Ground state of 4 logarithmic charges on the interval (−1, 1) beside 3 fixed charges

4 classical unit charges move on the interval (−1, 1), with the pair energy −ln|x − x′|. Each also has the energy U(x) = −(1/2) ln|x + 1| − (1/2) ln|x| − 2 ln|x − 1|, from a charge 1/2 fixed at −1, a charge 1/2 fixed at 0 and a charge 2 fixed at 1. Find the lowest energy E₀, and how many charges lie on each side of 0.

Bounds, including the cost of any other n, are rounded outwards (lower ones down, upper ones up). Gaps come from the printed bounds.

With the order fixed, and the number n of charges left of 0, every term is convex, so the energy lies above its tangent plane and a stationary point is that sector's minimum. Following Stieltjes, let y = Π(x − x_i). The force on x_i from the other mobile charges is y″/(2y′), and must equal U′ = −(1/2)/(x + 1) − (1/2)/x − 2/(x − 1). So (x³ − x)y″ + (6x² + 3x − 1)y′ vanishes at all 4 zeros of y, and is a multiple of y. The leading power fixes the factor as 36x + λ, with λ still free.

Moving 36xy to the left leaves a tridiagonal eigenvalue problem for λ:
1 ↦ −36x
x ↦ −30x² + 3x − 1
x² ↦ −22x³ + 6x² − 4x
x³ ↦ −12x⁴ + 9x³ − 9x²
x⁴ ↦ 12x⁴ − 16x³
The leading minors of λ minus this matrix, by the three-term recursion, are
λ
λ² − 3λ − 36
λ³ − 9λ² − 138λ + 216
λ⁴ − 18λ³ − 255λ² + 2052λ + 5184
λ⁵ − 30λ⁴ − 231λ³ + 6840λ² + 7056λ − 103680

The last has 5 real roots. Each gives a y with a different n, as isolating its zeros in interval arithmetic shows, so every sector is covered. Σx and E use the unrounded zeros.
λ | Σx | zeros | n | E, at least
−14.374 | −2.198 | −0.946, −0.733, −0.414, −0.105 | 4 | 6.0023
−4.317 | −1.36 | −0.934, −0.669, −0.27, 0.514 | 3 | 4.067227
3.713 | −0.691 | −0.919, −0.586, 0.206, 0.608 | 2 | 4.3486
15.023 | 0.252 | −0.879, 0.084, 0.36, 0.687 | 1 | 7.0174
29.955 | 1.496 | 0.045, 0.222, 0.48, 0.749 | 0 | 13.1067
Each sector attains its E, so 4.067227 ≤ E₀ ≤ 4.067228, with n = 3. Any other n costs at least 0.28 more. For n = 3, y ≈ x⁴ + 1.360x³ + 0.09581x² − 0.3750x − 0.08686.

Cluster bounds, for comparison. Averaging over all subsets of m charges, E is 12/(m(m − 1)) times the mean energy of a subset in the weaker field tU, with t = (m − 1)/3. The same equation gives a subset's minimum. The last column is the gap per pair, relative to the unit coupling.
m | t | best positions | minimum | factor | lower bound | gap
2 | 1/3 | −0.872, 0.458 | 0.13789 | 6 | 0.827 | 54%
3 | 2/3 | −0.915, −0.445, 0.498 | 1.44490 | 2 | 2.889 | 20%